Bounds on ground-state correlations in the spinless t–V model on a chain with triangles, pentagons and four sites per cell at n = 1/2

Spinless fermions move on an infinite one-dimensional lattice with sites A, B, C and D in each cell. Each cell's bonds, with the far end's cell offset in brackets, are of four types:
  α: A–B
  β: B–C, B–D, B–C(1), B–D(1)
  γ: C–D
  δ: A–A(1)
Coordination numbers are 3 for A, C and D, and 5 for B.

  H = Σ_bonds [−t T_ij + V q_i q_j],

with T_ij = c†_i c_j + h.c. and q_i = n_i − ½. Here t = 1 and V = 4. There are n = 1/2 fermions per site, or 2 per cell, and e is the ground-state energy per site. What can be proved about ⟨q(A0) q(A1)⟩ and ⟨q(C0)⟩ and about other local means, in any ground state averaged over the translations and point symmetries of H? Sites are named by position, so B1 is site B of cell 1.

Bounds and proved ranges are rounded outwards (lower ends down, upper ends up). Percentages and ratios come from the printed numbers.

The state's expectation values (moments) have the given density, and obey four more kinds of constraint. Minimizing and maximizing a mean over all symmetric moments that do so is a semidefinite program, whose dual certifies the range.

Positivity: ⟨O†O⟩ ≥ 0 for every O on one bond, and for all linear combinations of the following. Operators are taken from windows: those of radius 0 to 2, counted in bonds, around the sites A0 B0 A1 B1 C1 D1 hold 6, 12 and 16 sites. The largest supplies c_i. That of radius 1 supplies n_i; c†_i c_j; c_i c_j; q_i c_j; q_i c_l. Here a pair i, j is a bond; l is two bonds from i. Adjoints are included. Positivity is also imposed for all O on the sites A0 B0 A1 B1 C1 D1. These involve 825 moments and give e ≥ −1.3781.

Energy: a ground state lies below every trial state. Uncorrelated sites, filled at random, have energy 0. A Hartree–Fock state in a doubled cell (densities that differ by up to 0.84 on equivalent sites) gives e ≤ −1.2878. Matrix-product states of bond dimension 16 and 40 give e ≤ −1.3036 and −1.3042. So the moments' energy is held below −1.3042.

Stationarity: ⟨[H, O]⟩ = 0 for every number-conserving O. A search among O of low degree gave 21 independent equations with no new moments, raising the bound to −1.3717. Examples follow.
O = q_k c†_i c_j − h.c., with i = C1, j = B1, k = D1, gives after merging equivalent terms
  −2⟨q(B1) q(C1)⟩ + 2⟨q(C1) q(D1)⟩ + ⟨q(C1) T(A1,D1)⟩ + ⟨q(B1) T(C1,D1)⟩ − ⟨q(C1) T(B1,D1)⟩ + ⟨q(C1) T(D1,C2)⟩ + ⟨q(D1) T(C1,C2)⟩ − ⟨q(C1) T(B0,B1)⟩ − 4⟨q(A1) q(C1) T(B1,D1)⟩ − 4⟨q(C1) q(C2) T(B1,D1)⟩ − 4⟨q(D1) q(C2) T(B1,C1)⟩ + 4⟨q(B0) q(C1) T(B1,D1)⟩ + 0.5⟨T(B0,B1) T(C1,D1)⟩ = 0.
From the best trial state's unrounded means these terms are about 0.09282, −0.30426, 0.05728, 0.07342, 0.14184, 0.05407, 0.05407, 0.00485, 0.17708, −0.00944, −0.00944, −0.23316 and −0.09915, with sum −0.00002. Without stationarity, the moments found at the lowest and highest ⟨q(A0) q(A1)⟩ make it −0.11 and −0.15.
O = c†_i c_j − h.c., with i = C1, j = B1, gives after merging equivalent terms
  −2⟨q(B1)⟩ + 2⟨q(C1)⟩ + ⟨T(A1,C1)⟩ − ⟨T(B1,C1)⟩ + ⟨T(C1,D1)⟩ + ⟨T(C1,C2)⟩ + ⟨T(C1,D2)⟩ − ⟨T(B0,B1)⟩ − 4⟨q(A1) T(B1,C1)⟩ − 4⟨q(C1) T(B1,C2)⟩ − 4⟨q(C1) T(B1,D2)⟩ + 4⟨q(B0) T(B1,C1)⟩ = 0.
From the best trial state's unrounded means these terms are about −0.332, −0.196, −0.115, −0.284, 0.804, −0.108, −0.108, 0.189, −0.354, 0.019, 0.019 and 0.466, which cancel to three decimals. Without stationarity, the moments found at the lowest and highest ⟨q(A0) q(A1)⟩ make it −0.13 and −0.10.
O = c†_i c_j − h.c., with i = B0, j = A0, gives after merging equivalent terms
  −2⟨q(A0)⟩ + 2⟨q(B0)⟩ − 4⟨T(A0,C0)⟩ + 2⟨T(B0,A1)⟩ + 16⟨q(C0) T(A0,B0)⟩ − 8⟨q(A1) T(A0,B0)⟩ = 0.
From the best trial state's unrounded means these terms are about −0.06, 0.33, 0.46, −0.09, −0.27 and −0.37, which cancel to two decimals. Without stationarity, the moments found at the lowest and highest ⟨q(A0) q(A1)⟩ make it 0.03 and −0.07.

Stability: the state is a ground state of H − μN for some chemical potential μ, so ⟨O†[H − μN, O]⟩ ≥ 0. This is imposed for linear combinations of one-site operators from the window of radius 1. Since μ is unknown, they have to conserve N. For Hermitian O it is the sum rule ⟨[O, [H, O]]⟩ ≥ 0:
  O = q(A0) gives ⟨T(A0,B0)⟩ + 2⟨T(A0,A1)⟩ ≥ 0.

The table has the proved ranges as constraints are added, and then as some are weakened again.
constraints | ⟨q(A0) q(A1)⟩ | ⟨q(C0)⟩ | seconds
single bonds and energy | −0.250 to 0.250 | −0.400 to 0.400 | <0.1
positivity and energy | −0.247 to −0.055 | −0.166 to 0.126 | 8
+ stationarity | −0.237 to −0.062 | −0.132 to 0.108 | 8
+ stability | −0.237 to −0.062 | −0.132 to 0.108 | 8
all four, with the mean-field ceiling −1.2878 | −0.242 to −0.044 | −0.143 to 0.123 | 9
no energy ceiling | −0.250 to 0.250 | −0.411 to 0.441 | 7
no energy ceiling and no stability | −0.250 to 0.250 | −0.419 to 0.448 | 7
For ⟨q(A0) q(A1)⟩, stationarity narrows the range by 8.9%. With no ceiling it is 2.9 times as wide. For ⟨q(C0)⟩, stationarity narrows the range by 18%. With no ceiling it is 3.6 times as wide.

With all constraints, the proved ranges are these, beside uncertified values.
mean | bonds apart | proved range | best trial state | mean field
⟨q(C0)⟩ | 0 | −0.132 to 0.108 | −0.098 | −0.096
⟨q(B0)⟩ | 0 | −0.194 to 0.239 | 0.166 | 0.182
⟨q(A0)⟩ | 0 | −0.099 to 0.126 | 0.030 | 0.009
⟨T(B0,C0)⟩ | 1 | 0.197 to 0.398 | 0.284 | 0.273
⟨T(A0,B0)⟩ | 1 | −0.023 to 0.598 | 0.443 | 0.311
⟨T(A0,A1)⟩ | 1 | 0.071 to 0.632 | 0.366 | 0.290
⟨T(C0,D0)⟩ | 1 | 0.027 to 0.842 | 0.804 | 0.809
⟨T(A0,B1)⟩ | 2 | −0.157 to 0.128 | −0.045 | −0.029
⟨T(C0,C1)⟩ | 2 | −0.376 to 0.255 | −0.108 | −0.105
⟨q(A0) q(A1)⟩ | 1 | −0.237 to −0.062 | −0.153 | −0.197
⟨q(A0) q(B0)⟩ | 1 | −0.173 to −0.002 | −0.126 | −0.130
⟨q(C0) q(D0)⟩ | 1 | −0.173 to 0.190 | −0.152 | −0.154
⟨q(B0) q(C0)⟩ | 1 | −0.202 to −0.034 | −0.046 | −0.045
⟨q(A0) q(A2)⟩ | 2 | −0.081 to 0.233 | 0.101 | 0.176
⟨q(A0) q(C0)⟩ | 2 | −0.032 to 0.077 | −0.003 | −0.002
⟨q(C0) q(D1)⟩ | 2 | −0.085 to 0.214 | 0.005 | 0.005

The ranges exclude none of the mean-field values. The energy itself is known to 5.2% of the 1.3042 gained over the uncorrelated sites: −1.3717 ≤ e ≤ −1.3042.